A correlation in the Blume–Emery–Griffiths model on the stacked square–octagon lattice

The infinite stacked square–octagon lattice has sites A, B, C and D in each cell (x,y,z). The bonds are A–A(0,0,1), A–B, A–C, A–D(0,−1,0), B–B(0,0,1), B–C(−1,0,0), B–D, C–C(0,0,1), C–D, D–D(0,0,1) and their translates, where a bare letter means cell 0. Each site has a spin σ = +1, 0 or −1. The Boltzmann weight has a factor (1/2)^(σᵢσⱼ) · (1/3)^(σᵢ²σⱼ²) for each bond and (1/2)^(σᵢ²) for each site. Bound ⟨σᵢ²σⱼ²⟩ on sites C and C(0,0,1), averaged over the lattice's symmetries, in any periodic Gibbs state.

Bounds are rounded outwards (lower ones down, upper ones up), and the gaps between them come from the printed numbers.

Averaging over lattice symmetries and reversing all spins keeps a state Gibbs. In a Gibbs state any finite set of free sites has Boltzmann probabilities given its boundary (the Dobrushin–Lanford–Ruelle equations), but the boundary's distribution is unknown. So any quantity's average lies between its least and greatest conditional mean, and terms that average to zero by symmetry may be added to it first. The tables give these conditional means, with one boundary state for each distinct row of means, and in each ⟨X⟩ is the wanted average.

Let site 0 = A be free, with the boundary 1 = A(0,0,1), 2 = A(0,0,−1), 3 = B, 4 = C, 5 = D(0,−1,0). Take X = (σ₀²σ₁² + σ₀²σ₂²)/2, Y = σ₀², V = (σ₁² + σ₂²)/2 and W = (σ₁² + σ₂² + σ₃² + σ₄² + σ₅²)/5. By symmetry ⟨Y⟩ = ⟨V⟩ and ⟨Y⟩ = ⟨W⟩.
boundary | odds +:0:− | X | Y | V | W | X + (1/21)(Y − V) − (1/22)(Y − W) | X + (4/15)(Y − V) − (1/10)(Y − W)
+++++ | 1:15552:1024 | 0.0618 | 0.0618 | 1 | 1 | 0.060 | −0.095
++++0 | 1:2592:256 | 0.0902 | 0.0902 | 1 | 4/5 | 0.079 | −0.081
++++− | 1:3888:64 | 65/3953 | 65/3953 | 1 | 1 | 0.014 | −0.147
+++00 | 1:432:64 | 65/497 | 65/497 | 1 | 3/5 | 0.111 | −0.054
+++0− | 1:648:16 | 17/665 | 17/665 | 1 | 4/5 | 0.014 | −0.157
+++−− | 1:972:4 | 5/977 | 5/977 | 1 | 1 | 0.003 | −0.161
++000 | 1:72:16 | 17/89 | 17/89 | 1 | 2/5 | 0.162 | −0.004
++00− | 1:108:4 | 5/113 | 5/113 | 1 | 3/5 | 0.024 | −0.155
++0−− | 1:162:1 | 1/82 | 1/82 | 1 | 4/5 | 61/63140 | −0.172
+0+++ | 1:2592:256 | 0.045 | 0.090 | 1/2 | 4/5 | 0.058 | 0.007
+0++0 | 1:432:64 | 65/994 | 65/497 | 1/2 | 3/5 | 0.069 | 0.014
+0++− | 1:648:16 | 17/1330 | 17/665 | 1/2 | 4/5 | 0.025 | −0.036
+0+00 | 1:72:16 | 17/178 | 17/89 | 1/2 | 2/5 | 0.090 | 0.034
+0+0− | 1:108:4 | 5/226 | 5/113 | 1/2 | 3/5 | 0.026 | −0.044
+0+−− | 1:162:1 | 1/164 | 1/82 | 1/2 | 4/5 | 0.019 | −0.045
+0000 | 1:12:4 | 5/34 | 5/17 | 1/2 | 1/5 | 0.133 | 0.083
+000− | 1:18:1 | 1/20 | 1/10 | 1/2 | 2/5 | 0.045 | −0.027
+−000 | 1:18:1 | 1/10 | 1/10 | 1 | 2/5 | 0.071 | −0.110
00+++ | 1:432:64 | 0 | 65/497 | 0 | 3/5 | 0.028 | 0.082
00++0 | 1:72:16 | 0 | 17/89 | 0 | 2/5 | 0.019 | 0.072
00++− | 1:108:4 | 0 | 5/113 | 0 | 3/5 | 0.027 | 0.067
00+00 | 1:12:4 | 0 | 5/17 | 0 | 1/5 | 0.010 | 0.069
00+0− | 1:18:1 | 0 | 1/10 | 0 | 2/5 | 0.018 | 0.057
00000 | 1:2:1 | 0 | 1/2 | 0 | 0 | 0.001 | 1/12
X + (1/21)(Y − V) − (1/22)(Y − W) is least at ++0−−, so ⟨X⟩ ≥ 61/63140. X + (4/15)(Y − V) − (1/10)(Y − W) is greatest at 00000, so ⟨X⟩ ≤ 1/12.

Using every such identity gives a linear program for the boundary states' probabilities. Each row below adds one set of free sites, which replaces any that it contains. Gaps are relative to |⟨σᵢ²σⱼ²⟩ − 4/9|, the distance from random states, which is 0.398 at the last row's midpoint.
region added | unknowns | ⟨σᵢ²σⱼ²⟩ ≥ | ⟨σᵢ²σⱼ²⟩ ≤ | gap | time
each single site | 56 | 0.001 | 0.083 | 21% | 0.03 s
A, A(0,0,1) | 953 | 0.029 | 0.069 | 10% | 0.7 s
D(0,−1,0), A | 1,506 | 0.031 | 0.061 | 7.5% | 3 s

In row 1, the range is [0.000, 0.192] from one region and its own symmetries alone, [0.001, 0.083] with identities between single sites and the same with those between pairs. With the weight (1/2)^(σᵢσⱼ) changed to w^(σᵢσⱼ), row 1 gives [0.003, 0.682] at w = 1/5, [0.002, 0.143] at w = 1/3, [0.001, 0.070] at w = 2/3 and [0.001, 0.066] at w = 4/5.